Temple–Kato bounds from the top down for a Hulthén potential with exponential terms

A particle in three dimensions has H = −∇² + V with V = −6/(e^r − 1) − 4e^(−r) − 4e^(−2r) (ħ²/2m = 1). E₀ < E₁ < … are its levels among s states. Starting from a crude lower bound on E₂, enclose E₁ and then E₀.

Bounds are rounded outwards (lower ones down, upper ones up), and energy variances are rounded up. Gaps and percentages come from the rounded numbers as printed.

On u = rψ, with u(0) = 0, H acts as −u″ + Vu. Put z = 1 − e^(−r) ∈ (0, 1), so that z′ = 1 − z and V = −6/z − 2 + 12z − 4z².

Let E₂ mean the edge of the continuum if there is no third level. The Hulthén potential V₀ = −10/z has levels eₙ = −(10 + (n + 1)²)²/(2n + 2)² while (n + 1)² < 10, and a continuum from −10. Since
  z(V − V₀ − 10) = 4 − 12z + 12z² − 4z³ = 4(1 − z)(1 − z)² ≥ 0
min–max gives E₂ ≥ −361/36 + 10 = −1/36 > −1/10.

Write η for a state's mean energy and σ² for its variance. For χ = (z − 7/16)φ with φ = z e^(−r/2), (H + 1)χ = (−1/(4z) + 219/64 − 25z/2 + 55z²/4 − 4z³)φ. Averaging over the normalized φ², ⟨zⁿ⁺¹⟩/⟨zⁿ⟩ = (n + 3)/(n + 4), so ⟨1/z²⟩ = 3, ⟨1/z⟩ = 3/2, ⟨z⟩ = 3/4, ⟨z²⟩ = 3/5, ⟨z³⟩ = 1/2, ⟨z⁴⟩ = 3/7, ⟨z⁵⟩ = 3/8 and ⟨z⁶⟩ = 1/3. Then
  ‖χ‖² = ⟨49/256 − 7z/8 + z²⟩ = 49/256 − 21/32 + 3/5 = 173/1280
  (χ, (H + 1)χ) = ⟨7/(64z) − 1789/1024 + 569z/64 − 1185z²/64 + 31z³/2 − 4z⁴⟩ = 21/128 − 1789/1024 + 1707/256 − 711/64 + 31/4 − 12/7 = 81/7168
  ‖(H + 1)χ‖² = ⟨1/(16z²) − 219/(128z) + 73561/4096 − 5915z/64 + 32301z²/128 − 2969z³/8 + 4625z⁴/16 − 110z⁵ + 16z⁶⟩ = 3/16 − 657/256 + 73561/4096 − 17745/256 + 96903/640 − 2969/16 + 13875/112 − 165/4 + 16/3 = 34241/430080
so η₁ = −1 + (81/7168)/(173/1280) = −4439/4844 and σ₁² = (34241/430080)/(173/1280) − (405/4844)² < 0.583. As (H − E₁)(H + 1/10) ≥ 0, E₁ ≥ −4439/4844 − 0.583/(−1/10 + 4439/4844) > −1.631.

Now E₁ ≥ −5/3 serves in Temple's inequality for the lowest level. For u = φ = z e^(−8r/3), (H + 139/9)u = (1/(3z) + 12z − 4z²)φ. Averaging over the normalized φ², ⟨zⁿ⁺¹⟩/⟨zⁿ⟩ = 3(n + 3)/(3n + 25), so ⟨1/z²⟩ = 209/9, ⟨1/z⟩ = 11/3, ⟨z⟩ = 9/25, ⟨z²⟩ = 27/175, ⟨z³⟩ = 81/1085 and ⟨z⁴⟩ = 729/18445. Then
  (u, (H + 139/9)u) = ⟨1/(3z) + 12z − 4z²⟩ = 11/9 + 108/25 − 108/175 = 7757/1575
  ‖(H + 139/9)u‖² = ⟨1/(9z²) + 8 − 8z/3 + 144z² − 96z³ + 16z⁴⟩ = 209/81 + 8 − 24/25 + 3888/175 − 7776/1085 + 11664/18445 = 243895/9639
so η = −139/9 + 7757/1575 = −16568/1575 and σ² = 243895/9639 − (7757/1575)² < 1.05. Thus E₀ ≥ −16568/1575 − 1.05/(−5/3 + 16568/1575) > −10.638.

Since E₀ ≤ −16568/1575, also (H + 16568/1575)(H − E₁) ≥ 0, and χ gives Kato's E₁ ≤ −4439/4844 + 0.583/(−4439/4844 + 16568/1575) < −0.855.

So −10.638 ≤ E₀ ≤ −10.519, a gap of 1.1% of the binding energy. Numerically (uncertified) E₀ ≈ −10.5756. On the same scale the lower bound misses it by 0.59%, and the upper by 0.54%. The interval −1.631 ≤ E₁ ≤ −0.855, around the numerical −1.2148, is 8.3% of the numerical spacing.